A one-dimensional cluster ABC with contact forces

The real line holds one particle A of mass 1, one particle B of mass 1 and one particle C of mass 2. H = Σpᵢ²/2mᵢ + Σgᵢⱼδ(xᵢ − xⱼ) over three pairs (ħ = 1), where g(AB) = 1, g(AC) = −2 and g(BC) = −1. Is ABC stable, and where is the bottom E of its spectrum?

Decimal bounds, including those on the margin of stability, are rounded outwards (lower ones down, upper ones up). Percentages come from the printed bounds.

A pair of reduced mass μ has the cusp exp(−κ|x|), with κ = −μg: κ(AB) = −1 × 1/2 = −1/2, κ(AC) = 2 × 2/3 = 4/3 and κ(BC) = 1 × 2/3 = 2/3. So AC is bound at −½ × 4/3 × 2 = −4/3 and BC is bound at −½ × 2/3 × 1 = −1/3.

Hall–Post: the internal kinetic energy is the sum of the pairs' relative ones with weights (mᵢ + mⱼ)/4, and each weight divides that pair's energy. Dropping the AB repulsion leaves E ≥ −(4/3)/(3/4) − (1/3)/(3/4) = −20/9 ≥ −2.2223.

Barta: E is at least the least Hψ/ψ of any positive ψ. The product ψ of the three cusps cancels every δ, and decays in each gap at the rate a = Σκ of the pairs spanning it. With vᵢ = −∂ᵢ ln ψ/mᵢ, the three orderings up to reflection have
ordering | a | v | Hψ/ψ = −Σ½mv² | probability
ABC | 5/6, 2 | −5/6, −7/6, 1 | −25/72 − 49/72 − 1 = −73/36 | 1/18
ACB | 5/6, 1/6 | −5/6, 1/3, 1/6 | −25/72 − 1/9 − 1/72 = −17/36 | 2/3
BAC | 1/6, 2 | −1/6, −11/6, 1 | −1/72 − 121/72 − 1 = −97/36 | 5/18
The least value, in BAC, proves E ≥ −97/36 ≥ −2.6945. The probabilities go as 1/Πa, and averaging gives E ≤ −127/108 ≤ −1.1759.

The v need not be a gradient. Squaring ∂ᵢ + mᵢvᵢ proves E ≥ −max Σ½mv² whenever the separation speeds of two neighbours, before and after their exchange, add up to at least −2g: −2 for AB, 4 for AC and 2 for BC. The optimum rounds to this, with v reversed and negated in mirror images.
ordering | v | Σ½mv²
ABC | −0.4, −1.19, 0.8 | 1.42805
ACB | −1.46, 0.48, 0.49 | 1.41625
BAC | −0.12, −1.33, 0.73 | 1.42455
In BAC, for instance, BA has −1.21 − 0.79 = −2 with ABC and AC has 2.06 + 1.94 = 4 with BCA. Hence E ≥ −1.42805.

For an upper bound, let the rate in a gap depend freely on the two groups that it separates: a = 1.3 for A–BC, 0.15 for B–AC and 1.5 for C–AB.
ordering | probability | v | Σ½mv² | contacts Σga
ABC | 0.0508 | −1.3, −0.2, 0.75 | 1.428 | 1.3 − 1.5 = −0.2
ACB | 0.5085 | −1.3, 0.575, 0.15 | 1.187 | −2.6 − 0.15 = −2.75
BAC | 0.4407 | −0.15, −1.35, 0.75 | 1.485 | 0.15 − 3 = −2.85
The unrounded entries give E ≤ −1.3339, and sums of 3, 8 and 24 such functions give −1.3507, −1.3620 and −1.3635 (0.34 s).

Against E ≤ −1.3635, relative gaps are 63% for Hall–Post, 98% for Barta and 4.3% for the unrounded v, whose bound is −1.4215 (6 ms). Dropping the AB repulsion lowers that to −1.699. Uncertified, the optimum's multipliers (and the trial state) give probability 0.432 (0.496) to ACB, 0.433 (0.427) to BAC and 0.135 (0.077) to ABC, while ⟨δ⟩ is 0.11 (0.15) for AB, 1.26 (1.30) for AC and 0.43 (0.27) for BC.

Thresholds are −4/3 for B + AC, −1/3 for A + BC and 0 for C + AB. So ABC is stable, by at least 0.0301 and at most 0.0882, against B + AC.